Ground-state energy of soft matter on a line with the harmonic contact repulsion max(0, 1 − r/2)²

Identical classical particles lie on a line at mean density 1, with the pair energy v(r) = max(0, 1 − r/2)². They may coincide. Bound e₀, the infimum of the energy per particle e over all periodic configurations, with any cell and any number of particles in it.

Bounds are rounded outwards (lower ones down, upper ones up) after allowing for numerical error, which can move even a round value. Unless stated otherwise, gaps come from the printed bounds, and shares of the gap are rounded so that they add up.

Poisson summation gives, for any smooth and rapidly falling radial h,
e = [ĥ(0) − h(0)]/2 + ½ Σ n (v − h)(r) + ½ Σ m ĥ(k),
where n is the mean number of partners at distance r, m ≥ 0 is the Bragg intensity at |k| > 0 (1 for each reciprocal vector of a lattice), and transforms use exp(−2πik·x). The first term is Cohn and Kumar's bound if h ≤ v and ĥ ≥ 0. Numerically v̂(0) = 1.333, and v̂ stays above −10⁻⁵ up to k = 4.

The best trial crystal from a wider scan, and four of its rivals, with each pair on a site costing v(0) = 1. Both v and e use the unrounded r, and e covers all shells, with the tail bounded.
crystal | per site | first three r (n) on other sites | v(r) | e, at most
evenly spaced | 1 | 1 (2), 2 (2), 3 (2) | 0.250, 0, 0 | 0.25000001
evenly spaced | 2 | 2 (4), 4 (4), 6 (4) | 0, 0, 0 | 0.501
evenly spaced | 3 | 3 (6), 6 (6), 9 (6) | 0, 0, 0 | 1.001
evenly spaced | 4 | 4 (8), 8 (8), 12 (8) | 0, 0, 0 | 1.51
evenly spaced | 5 | 5 (10), 10 (10), 15 (10) | 0, 0, 0 | 2.01
Here v is convex, so Jensen's inequality for the j-th neighbours, whose mean distance is j, already proves even spacing optimal. What follows shows how well the Fourier method recovers that.

A certificate of degree 3. With x = 0.5πr² and y = πk²/0.5, the transform takes x, x², x³ times e⁻ˣ to 0.5 − y, 0.75 − 3y + y², 1.875 − 11.25y + 7.5y² − y³ times 0.5^(−1/2) e⁻ʸ. So
h = (0.669 + 0.201x + 0.134x² − 0.0303x³) e⁻ˣ has
ĥ = 0.5^(−1/2) (0.8131875 − 0.262125y − 0.09325y² + 0.0303y³) e⁻ʸ.
Interval arithmetic proves h ≤ v and ĥ ≥ 0. It's nearly tight at r = 0.92 (v = 0.2916, h = 0.2916), r = 1.95 (v = 0.0006250, h = 0.0004927) and k = 0.69 (ĥ = 0.00041). With ĥ(0) = 1.1500 it gives e₀ ≥ 0.2405.

Higher degrees, verified in the same way, with the best of five widths. Gaps are relative to the upper bound. The shells (uncertified) are the first with a weight over 0.001 in the relaxed optimum, the cheapest n, m ≥ 0 that obey Poisson's formula to that degree. No configuration need have them.
degree | x/πr² | r (n) | k (m) | lower bound | gap | seconds (for that width)
3 | 0.5 | 0.919 (1.64), 1.948 (3.47) | 0.695 (0.44) | 0.24085 | 3.7% | 0.05
7 | 0.8 | 0.96 (1.79), 1.381 (0.064), 1.875 (1.86) | 0.671 (0.16), 1.054 (1.94) | 0.24818 | 0.73% | 0.08
15 | 0.8 | 0.957 (1.74), 1.274 (0.12), 1.534 (0.026) | 0.682 (0.17), 1.051 (1.91) | 0.24832 | 0.67% | 0.1
27 | 1 | 0.956 (1.7), 1.165 (0.13), 1.487 (0.057) | 0.687 (0.17), 1.033 (0.25) | 0.24836 | 0.66% | 0.2
41 | 1.5 | 0.954 (1.64), 1.081 (0.15), 1.263 (0.047) | 0.688 (0.17), 1.036 (0.4) | 0.24838 | 0.65% | 0.3
So 0.24838 ≤ e₀ ≤ 0.25000001.

The gap, from unrounded values, shell by shell in the best trial state:
shell | n or m | share of gap
r = 1 | 2 | 1.4%
r = 2 | 2 | 81.2%
r = 3 | 2 | under 0.1%
k = 1 | 2 | 0.3%
k = 2 | 2 | 2.6%
k = 3 | 2 | 3.5%
Farther shells supply 11.0%.

The last h also proves e₀ ≥ 0.56493ρ − 0.31655 at every density ρ.

The relaxed optimum ignores that particles are indivisible. Its shells, unrounded, give the count X in a random interval of length 1.5 the variance 0.222, but an integer with that mean has at least 0.25. Averaging (X − 1)(X − 2) ≥ 0 gives Yamada's condition Σ n γ(r) ≥ 1, where γ is the overlap of two such windows, which ends at r = 1.5. So h + λγ ≤ v adds 0.5λ to the bound. With λ ≈ 0.50 and a new h of degree 41, 0.24999855 ≤ e₀ ≤ 0.25000001, which closes over 99% of the gap. The first shells move to r (n) = 1 (2), 2 (2), 3 (2), 4 (2).